Testing the harmonic approximation for a sech-type well in two-dimensional hyperbolic space

(a) A particle in two-dimensional hyperbolic space of curvature −1 has H = −∇² + V with V = −4 sech²r − 8 sech⁴r (ħ²/2m = 1), where r is the distance from a fixed point. E₀ is its lowest energy. Let C be the estimate of E₀ from the harmonic approximation at the minimum of V. Prove or refute the claim E₀ ≥ C.
(b) As in (a), with V = −4 sech²r − 12 sech⁴r.
(c) As in (a), with V = −4 sech²r − 60 sech⁴r.

Bounds are rounded outwards (lower ones down, upper ones up), and in the proof C is rounded towards E₀. Gaps and percentages come from the rounded numbers as printed.

(a) The ground state has no node, so work among radial states. Here ∇²ψ = ψ″ + ψ′ coth r, with weight sinh r. Put y = sech²r ∈ (0, 1], so that y′ = −2y tanh r, tanh²r = 1 − y and V = −4y − 8y².

V is least at r = 0, where V ≈ −12 + 20r², a 2-dimensional oscillator. So C = −12 + 2√20 = 4√5 − 12 > −3.056.

The state ψ = (sech r)^a has ⟨yⁿ⁺¹⟩/⟨yⁿ⟩ = (2a + 2n − 1)/(2a + 2n + 1), and kinetic energy 2a²/(2a + 1). So ⟨H⟩ = 2a²/(2a + 1) − 4(2a − 1)/(2a + 1) − 8(2a − 1)/(2a + 3), which has a minimum near a = 3.27, and a = 3 gives E₀ ≤ 18/7 − 20/7 − 40/9 = −298/63 < −4.730. That is less than C, so the claim is false.

A valid lower bound. For real W(r), integrating ‖ψ′ + Wψ‖² by parts gives H = A†A + U, with A = d/dr + W and U = V + div W − W², where div W = W′ + W coth r. As A†A ≥ 0, E₀ ≥ inf U, and a number lies under U if the difference can be written with no negative term. With W = (a + by) tanh r, U = a − a² + (a² − 2ab + a − b − 4)y + (2ab − b² + 3b − 8)y² + b²y³, and inf U is largest near a = 2.74 and b = 0.888. For W = (137/50 + 22y/25) tanh r,
  div W = 137/50 + 93y/50 + 66y²/25 and W² = 18769/2500 − 6713y/2500 − 506y²/125 − 484y³/625
  U = −11919/2500 + 1363y/2500 − 164y²/125 + 484y³/625
  U + 2389/500 = (y − 17/20)²(14/3125 + 484y/625) + (4477/625000 − 209y/31250) ≥ 0
so E₀ ≥ −2389/500 = −4.778.

So −4.778 ≤ E₀ ≤ −4.730, a gap of 0.96% of the binding energy (5.01 below the continuum at 1/4). Numerically (uncertified) E₀ ≈ −4.7569. On the same scale the lower bound misses it by 0.42%, and the upper by 0.54%. C ≈ −3.0557 lies above the numerical E₀ by 34% of that scale.

(b) Put y = sech²r ∈ (0, 1], so that y′ = −2y tanh r, tanh²r = 1 − y and V = −4y − 12y².

V is least at r = 0, where V ≈ −16 + 28r², a 2-dimensional oscillator. So C = −16 + 2√28 = 4√7 − 16 > −5.417.

The state ψ = (sech r)^a has ⟨yⁿ⁺¹⟩/⟨yⁿ⟩ = (2a + 2n − 1)/(2a + 2n + 1), and kinetic energy 2a²/(2a + 1). So ⟨H⟩ = 2a²/(2a + 1) − 4(2a − 1)/(2a + 1) − 12(2a − 1)/(2a + 3), which has a minimum near a = 4.01, and a = 4 gives E₀ ≤ 32/9 − 28/9 − 84/11 = −712/99 < −7.191. That is less than C, so the claim is false.

A valid lower bound. With W = (a + by) tanh r, U = a − a² + (a² − 2ab + a − b − 4)y + (2ab − b² + 3b − 12)y² + b²y³, and inf U is largest near a = 3.23 and b = 1.17. For W = (97/30 + 7y/6) tanh r,
  div W = 97/30 + 31y/15 + 7y²/2 and W² = 9409/900 − 291y/100 − 371y²/60 − 49y³/36
  U = −6499/900 + 293y/300 − 139y²/60 + 49y³/36
  U + 217/30 = 11/900 + 293y/300 − 139y²/60 + 49y³/36 = (49/36)y(y − 417/490)² + (11/900 − 107y/11760) ≥ 0
so E₀ ≥ −217/30 > −7.234.

So −7.234 ≤ E₀ ≤ −7.191, a gap of 0.58% of the binding energy (7.45 below the continuum at 1/4). Numerically (uncertified) E₀ ≈ −7.2023. On the same scale the lower bound misses it by 0.43%, and the upper by 0.15%. C ≈ −5.4170 lies above the numerical E₀ by 24% of that scale.

(c) Put y = sech²r ∈ (0, 1], so that y′ = −2y tanh r, tanh²r = 1 − y and V = −4y − 60y².

V is least at r = 0, where V ≈ −64 + 124r², a 2-dimensional oscillator. So C = −64 + 2√124 = 4√31 − 64 > −41.7290.

The state ψ = (sech r)^a has ⟨yⁿ⁺¹⟩/⟨yⁿ⟩ = (2a + 2n − 1)/(2a + 2n + 1), and kinetic energy 2a²/(2a + 1). So ⟨H⟩ = 2a²/(2a + 1) − 4(2a − 1)/(2a + 1) − 60(2a − 1)/(2a + 3), which has a minimum near a = 9.69, and a = 10 gives E₀ ≤ 200/21 − 76/21 − 1140/23 = −21088/483 < −43.6604. That is less than C, so the claim is false.

A valid lower bound. With W = (a + by + ky²) tanh r, U = a − a² + (a² − 2ab + a − b − 4)y + (2ab − 2ak − b² + 3b − 3k − 60)y² + (2ak + b² − 2bk + 5k)y³ + (2bk − k²)y⁴ + k²y⁵, and inf U is largest near a = 7.13, b = 3.42 and k = −0.392. For W = (178/25 + 86y/25 − 2y²/5) tanh r,
  div W = 178/25 + 92y/25 + 288y²/25 − 2y³ and W² = 31684/625 − 1068y/625 − 5356y²/125 − 5556y³/625 + 364y⁴/125 − 4y⁵/25
  U = −27234/625 + 868y/625 − 704y²/125 + 4306y³/625 − 364y⁴/125 + 4y⁵/25
  U + 21841/500 = (y − 5/6)²[(1 − y)[y(932/375 − 4y/25) + 217/1875] + 652/16875] + 121/303750 + 107y/202500 ≥ 0
so E₀ ≥ −21841/500 = −43.682.

So −43.6820 ≤ E₀ ≤ −43.6604, a gap of 0.11% of the zero-point energy (20.3). Numerically (uncertified) E₀ ≈ −43.67835. On the same scale the lower bound misses it by 0.018%, and the upper by 0.088%. C ≈ −41.72894 lies above the numerical E₀ by 9.6% of that scale.